Where the heavier nuclei go in LiH₃⁵⁺ as an uneven chain

Sites 1–4 are fixed on the z axis at 0, 0.7, 2.1 and 3.15. Arrangement I has Li on 1; II has Li on 2; III has Li on 3; IV has Li on 4. The other sites hold protons. An electron in ℝ³ has H = −½Δ − Σ Zᵢ/rᵢ in atomic units, Zᵢ being the 4 charges and rᵢ its distances to them. How do I, II, III and IV rank by the ground energy E, and by E + U with the nuclear repulsion U?

Bounds are rounded outwards (lower ones down, upper ones up). Differences and the percentage come from the printed bounds.

First, each one's point group, its repulsion, and the upper bound from an atomic orbital exp(−Zᵢrᵢ) on the best site:
I (C∞v): U = 3/0.7 + 1/1.05 + 1/1.4 + 3/2.1 + 1/2.45 + 3/3.15 is in [8.74149, 8.74150]. Site 1 feels the potential 1/0.7 + 1/2.1 + 1/3.15 ≈ 2.22, and gives E ≤ −6.65.
II (C∞v): U = 3/0.7 + 1/1.05 + 3/1.4 + 1/2.1 + 3/2.45 + 1/3.15 is in [9.39909, 9.39910]. Site 2 feels the potential 1/0.7 + 1/1.4 + 1/2.45 ≈ 2.55, and gives E ≤ −6.98.
III (C∞v): U = 1/0.7 + 3/1.05 + 3/1.4 + 3/2.1 + 1/2.45 + 1/3.15 is in [8.58276, 8.58277]. Site 3 feels the potential 1/1.05 + 1/1.4 + 1/2.1 ≈ 2.14, and gives E ≤ −6.63.
IV (C∞v): U = 1/0.7 + 3/1.05 + 1/1.4 + 1/2.1 + 3/2.45 + 3/3.15 is in [7.65306, 7.65307]. Site 4 feels the potential 1/1.05 + 1/2.45 + 1/3.15 ≈ 1.68, and gives E ≤ −6.17.

By Lieb's monotonicity theorem, E can't fall if none of the 6 distances shrinks. No matching of equal nuclei does that for any two of I, II, III and IV.

Write E = −k²/2. Relative to −½Δ + k²/2, each k/rᵢ has the eigenvalue 1/n on the nth shell of Sturmians (hydrogen orbitals with exponent k) about its site. Raising these to 1/(N+1) past shell N can only strengthen the attraction, and dropping them only weaken it, so finite matrices enclose E (Birman–Schwinger). The table has these enclosures, and how many of the 6 pairs they order.
N | I | II | III | IV | by E | by E+U | time
2 | [−8.39, −5.67] | [−8.40, −5.73] | [−8.10, −5.11] | [−8.09, −4.99] | 0 | 0 | 0.1 s
4 | [−7.31, −6.06] | [−7.42, −6.41] | [−7.01, −6.06] | [−6.85, −5.47] | 0 | 0 | 0.1 s
6 | [−6.99, −6.38] | [−7.18, −6.75] | [−6.79, −6.42] | [−6.48, −5.81] | 1 | 2 | 0.1 s
8 | [−6.88, −6.57] | [−7.10, −6.89] | [−6.72, −6.54] | [−6.35, −6.01] | 5 | 5 | 0.2 s
12 | [−6.81, −6.69] | [−7.055, −6.983] | [−6.674, −6.608] | [−6.27, −6.14] | 6 | 5 | 0.3 s

N = 12 leaves open I/III in E + U. The ground state is invariant under its point group, and the same shells give a floor ρ under the second invariant level. So an invariant Gaussian trial function with variance σ² has Temple's E ≥ ⟨H⟩ − σ²/(ρ − ⟨H⟩).
I: 204 functions (7.9 s) give E ≤ ⟨H⟩ ≤ −6.760955 and σ² ≤ 0.000483; with ρ = −3.61, E(I) ≥ −6.760955 − 0.000483/3.150955 ≥ −6.76111.
III: 204 functions (9.2 s) give E ≤ ⟨H⟩ ≤ −6.648300 and σ² ≤ 0.000524; with ρ = −3.8, E(III) ≥ −6.648300 − 0.000524/2.8483 ≥ −6.64849.

With the best bounds above, the differences in E are I − II in [0.221, 0.295], III − I in [0.11246, 0.11281] and IV − III in [0.37, 0.48]. So II < I < III < IV. The widest enclosure is 14% of the least difference between II and IV, 0.713. The differences in E + U are III − IV in [0.45, 0.56], I − III in [0.04591, 0.04628] and II − I in [0.363, 0.436]. So IV < III < I < II.